Stability against breakup of d K⁺ p̄ π⁻

Four point charges move in continuous three-dimensional space, with H = Σ pᵢ²/2mᵢ + Σᵢ<ⱼ qᵢqⱼ/rᵢⱼ and ħ = 1. Particles 1 to 4 are d, p̄, K⁺, π⁻, with charges +1, −1, +1, −1 and masses 17.75, 8.88, 4.672, 1.321 in muon masses, so that energies are in muonic hartree. Only Coulomb forces act, and nothing decays. E is the bottom of the spectrum, at zero total momentum. Labels such as 12 name groups of particles. Is there a bound state, and by how much?

All bounds are rounded outwards (lower ones down, upper ones up). Percentages come from the printed numbers and, except the first trial function's, are rounded down.

By the HVZ theorem the continuum starts at the lowest breakup into two fragments. A trial energy proves binding only against lower bounds on those. A fragment with no attraction counts as 0, and a pair with attraction −g/r and ν = 1/mᵢ + 1/mⱼ has −g²/(2ν). Triples are bounded below by a verified local energy (Barta) or by their pairs. Upper bounds come from Gaussians or from their own breakups. Rounded outwards:
12 (d p̄): g = 1, ν = 1/17.75 + 1/8.88, energy [−2.959445, −2.959444]
14 (d π⁻): g = 1, ν = 1/17.75 + 1/1.321, energy [−0.614749, −0.614748]
23 (p̄ K⁺): g = 1, ν = 1/8.88 + 1/4.672, energy [−1.530673, −1.530672]
34 (K⁺ π⁻): g = 1, ν = 1/4.672 + 1/1.321, energy [−0.514911, −0.514910]
123 (d p̄ K⁺): [−2.964320, −2.959444], not shown to be below its pair 12
124 (d p̄ π⁻): [−2.964680, −2.959444], not shown to be below its pair 12
134 (d K⁺ π⁻): [−0.629965, −0.627339], at least 2.0% below its pair 14
234 (p̄ K⁺ π⁻): [−1.533240, −1.530672], not shown to be below its pair 23

The breakups are:
fragments | their charges | energy
12 + 34 | 0, 0 | [−3.474356, −3.474354]
124 + 3 | −1, +1 | [−2.964680, −2.959444]
123 + 4 | +1, −1 | [−2.964320, −2.959444]
14 + 23 | 0, 0 | [−2.145422, −2.145420]
234 + 1 | −1, +1 | [−1.533240, −1.530672]
134 + 2 | +1, −1 | [−0.629965, −0.627339]
13 + 24 | +2, −2 | 0
The lowest is 12 + 34.

A first trial function is exp(−Σ aᵢⱼrᵢⱼ²), with a₁₂ = 9.9, a₁₄ = 0.0033, a₂₃ = 0.018, a₃₄ = 0.30 and the rest zero. Its kinetic energy is (3/2)Σaν ≈ (3/2)(9.9 × 0.1690 + 0.0033 × 0.8133 + 0.018 × 0.3267 + 0.30 × 0.9710) ≈ 2.96. Each ⟨1/r⟩ is √(8/(πΩ)), where Ω is the pair's resistance in a network of conductances aᵢⱼ: Ω₁₂ = 0.1010, Ω₁₃ = 47.10, Ω₁₄ = 49.38, Ω₂₃ = 47.03, Ω₂₄ = 49.31, Ω₃₄ = 3.303. The potential energy is −5.021 + 0.2325 − 0.2271 − 0.2327 + 0.2272 − 0.8780 ≈ −5.90. The total, about −2.94, is 15% short of −3.474356.

Sums of such Gaussians, with every aᵢⱼ locally optimized as a random search adds terms, under a growing cap on their widths, give in ball arithmetic the upper bounds U. Margins are relative, and rounded down.
Gaussians | U | margin below −3.474356 | seconds
1 | −2.9450 | −15.3% | 0.1
3 | −3.3647 | −3.16% | 0.5
8 | −3.4642 | −0.293% | 1.4
20 | −3.473434 | −0.0266% | 3.0
60 | −3.474187 | −0.00487% | 6.3
200 | −3.474263 | −0.00268% | 21

The best U stays 9.1×10⁻⁵ above the fragments' upper bound, with ⟨r₂₄⟩ = 51 in the last trial state. So no binding is found, though these bounds don't exclude it. A separate splitting of H into triples gives E ≥ −3.568, so the binding energy is at most 0.0937.